Superlattice of three kinds of layer, with ε₁, ε₂, ε₃, ε₄, ε₅, ε₆, ε₇ and ε₈

An infinite stack has layers of kinds A, B and C. A bracket is 1 if the layers that end at i match it, forwards or backwards, and 0 otherwise, where a dot matches any layer. The energy is the sum over i of w = ε₁[B] + ε₂[C] + ε₃[AB] + ε₄[AC] + ε₅[BC] + ε₆[A.C] + ε₇[ACB] + ε₈[B.B]. Bound the least energy per layer, E₀, over all sequences, for (ε₁, ε₂, ε₃, ε₄, ε₅, ε₆, ε₇, ε₈) = (−5, 1, 3, −3, 1, 3, −2, 3), (1, −2, 1, 1, −2, −2, −2, 2) and (4, −6, 1, −3, 4, −2, 2, 2).

A sequence is a walk v → v′ on 9 states, the last two symbols, and w(x) is the cost of appending x. For any function u, u(v′) − u(v) telescopes, so E₀ ≥ min [w + u(v′) − u(v)] over all steps. Any cycle's mean cost is an upper bound, and the best u reaches the minimum mean cycle.

For (−5, 1, 3, −3, 1, 3, −2, 3), no step is cheaper than appending B to AC, so E₀ ≥ −5 + 1 − 2 = −6. Let fₖ(v) = min [w + fₖ₋₁(v′)], with f₀ = 0, be the least cost of k steps from v.

v | w(A) | w(B) | w(C) | f₁ | f₂ | f₃ | f₄
AA | 0 | −2 | 1 | −2 | −7 | −10 | −12
AB | 3 | −5 | 5 | −5 | −7 | −9 | −11
AC | −3 | −6 | 4 | −6 | −11 | −13 | −16
BA | 0 | 1 | −2 | −2 | −8 | −13 | −15
BB | 3 | −2 | 2 | −2 | −4 | −6 | −11
BC | −5 | −1 | 1 | −5 | −7 | −13 | −18
CA | 3 | −2 | −2 | −2 | −8 | −13 | −15
CB | 6 | −5 | 2 | −5 | −7 | −9 | −11
CC | 0 | −4 | 1 | −4 | −9 | −11 | −13

Cutting the walk into free pieces of k steps gives E₀ ≥ min fₖ/k = −6, −11/2, −13/3, −9/2. Karp's algorithm finds the cycle (ACBBC), which gives E₀ ≤ −16/5, leaving gaps of 47%, 39%, 19%, 22%. Gaps are relative to the full range of the energy per layer, from the minimum to the maximum mean cycle, 119/20. Take u = min [fₖ + (16/5)k] over k = 0 to 4. Then no excess Δ = w + u(v′) − u(v) + 16/5 is negative:

v | u | Δ(A) | Δ(B) | Δ(C)
AA | −3/5 | 16/5 | 0 | 1/5
AB | −9/5 | 23/5 | 0 | 24/5
AC | −23/5 | 7/5 | 0 | 46/5
BA | −17/5 | 6 | 29/5 | 0
BB | 0 | 14/5 | 6/5 | 0
BC | −26/5 | 0 | 28/5 | 34/5
CA | −17/5 | 9 | 14/5 | 0
CB | −9/5 | 38/5 | 0 | 9/5
CC | −13/5 | 12/5 | 0 | 21/5

Δ vanishes along BC → CA → AC → CB → BB → BC, which repeats (ACBBC), so E₀ = (2ε₁ + 2ε₂ + 2ε₄ + 2ε₅ + 2ε₇)/5 = −16/5. No other cycle ties. A cheapest fault, …(ACBBC) ACBBBC (ACBBC)…, pays 6/5 on BB → BB. Now vary ε₃ alone. As E₀ is concave, certificates at the crossings and limits (not shown) prove the whole table.

a ground state | E₀ | range
(AB) | ε₃ − 1 | ε₃ ≤ −4
(ABB) | (2ε₃ − 7)/3 | −4 ≤ ε₃ ≤ −5/2
(ABBAC) | (2ε₃ − 15)/5 | −5/2 ≤ ε₃ ≤ −5/3
(ABBC) | (ε₃ − 13)/4 | −5/3 ≤ ε₃ ≤ 1/5
(ACBBC) | −16/5 | ε₃ ≥ 1/5

For (1, −2, 1, 1, −2, −2, −2, 2), no step is cheaper than appending C to AB, so E₀ ≥ −2 − 2 − 2 = −6.

v | w(A) | w(B) | w(C) | f₁ | f₂ | f₃ | f₄
AA | 0 | 2 | −3 | −3 | −7 | −10 | −12
AB | 1 | 1 | −6 | −6 | −8 | −10 | −13
AC | 1 | −3 | −4 | −4 | −7 | −9 | −11
BA | 0 | 4 | −1 | −1 | −5 | −8 | −10
BB | 1 | 3 | −4 | −4 | −6 | −8 | −11
BC | −1 | 1 | −2 | −2 | −4 | −7 | −10
CA | −2 | 2 | −1 | −2 | −5 | −9 | −12
CB | −1 | 1 | −4 | −4 | −6 | −8 | −11
CC | −1 | −1 | −2 | −2 | −5 | −7 | −10

So E₀ ≥ min fₖ/k = −6, −4, −10/3, −13/4. Karp's algorithm finds the cycle (AACBC), which gives E₀ ≤ −13/5, leaving gaps of 61%, 25%, 13%, 12%. Gaps are relative to the full range, 28/5. Take u = min [fₖ + (13/5)k] over k = 0 to 4. Then no excess Δ = w + u(v′) − u(v) + 13/5 is negative:

v | u | Δ(A) | Δ(B) | Δ(C)
AA | −11/5 | 13/5 | 17/5 | 0
AB | −17/5 | 34/5 | 28/5 | 0
AC | −9/5 | 19/5 | 0 | 2/5
BA | −1/5 | 3/5 | 17/5 | 0
BB | −7/5 | 24/5 | 28/5 | 0
BC | 0 | 0 | 11/5 | 3/5
CA | −8/5 | 0 | 14/5 | 7/5
CB | −7/5 | 14/5 | 18/5 | 0
CC | 0 | 0 | 1/5 | 3/5

Δ vanishes along BC → CA → AA → AC → CB → BC, which repeats (AACBC), so E₀ = (ε₁ + 2ε₂ + 2ε₄ + 2ε₅ + 2ε₆ + 2ε₇)/5 = −13/5. No other cycle ties. A cheapest fault, …(AACBC) AACCAACBC (AACBC)…, pays 2/5 on AC → CC. Now vary ε₄ alone.

a ground state | E₀ | range
(AC) | ε₄ − 1 | ε₄ ≤ −5
(ACC) | (2ε₄ − 8)/3 | −5 ≤ ε₄ ≤ −2
(AACC) | (ε₄ − 6)/2 | −2 ≤ ε₄ ≤ 0
(AACBC) | (2ε₄ − 15)/5 | 0 ≤ ε₄ ≤ 5/3
(BCC) | −7/3 | ε₄ ≥ 5/3

For (4, −6, 1, −3, 4, −2, 2, 2), no step is cheaper than appending C to AA, so E₀ ≥ −6 − 3 − 2 = −11.

v | w(A) | w(B) | w(C) | f₁ | f₂ | f₃ | f₄
AA | 0 | 5 | −11 | −11 | −19 | −25 | −33
AB | 1 | 4 | −4 | −4 | −10 | −16 | −24
AC | −3 | 10 | −8 | −8 | −14 | −22 | −30
BA | 0 | 7 | −9 | −9 | −17 | −23 | −31
BB | 1 | 6 | −2 | −2 | −8 | −16 | −22
BC | −1 | 10 | −6 | −6 | −12 | −20 | −28
CA | −2 | 5 | −9 | −9 | −17 | −23 | −31
CB | −1 | 4 | −2 | −2 | −10 | −18 | −24
CC | −5 | 8 | −6 | −6 | −14 | −22 | −28

So E₀ ≥ min fₖ/k = −11, −19/2, −25/3, −33/4. Karp's algorithm finds the cycle (ACC), which gives E₀ ≤ −22/3, leaving gaps of 28%, 16%, 7.5%, 6.9%. Gaps are relative to the full range, 40/3. Take u = min [fₖ + (22/3)k] over k = 0 to 4. Then no excess Δ = w + u(v′) − u(v) + 22/3 is negative:

v | u | Δ(A) | Δ(B) | Δ(C)
AA | −13/3 | 22/3 | 50/3 | 0
AB | 0 | 6 | 34/3 | 10/3
AC | −2/3 | 8/3 | 18 | 0
BA | −7/3 | 16/3 | 50/3 | 0
BB | 0 | 6 | 40/3 | 16/3
BC | 0 | 4 | 52/3 | 4/3
CA | −7/3 | 10/3 | 44/3 | 0
CB | 0 | 4 | 34/3 | 16/3
CC | 0 | 0 | 46/3 | 4/3

Δ vanishes along CC → CA → AC → CC, which repeats (ACC), so E₀ = (2ε₂ + 2ε₄ + 2ε₆)/3 = −22/3. No other cycle ties. A cheapest fault, …(ACC) C (ACC)…, pays 4/3 on CC → CC. Now vary ε₂ alone.

a ground state | E₀ | range
(C) | ε₂ | ε₂ ≤ −10
(ACC) | (2ε₂ − 10)/3 | −10 ≤ ε₂ ≤ −1
(AACC) | (ε₂ − 7)/2 | −1 ≤ ε₂ ≤ 1
(AAC) | (ε₂ − 10)/3 | 1 ≤ ε₂ ≤ 10
(A) | 0 | ε₂ ≥ 10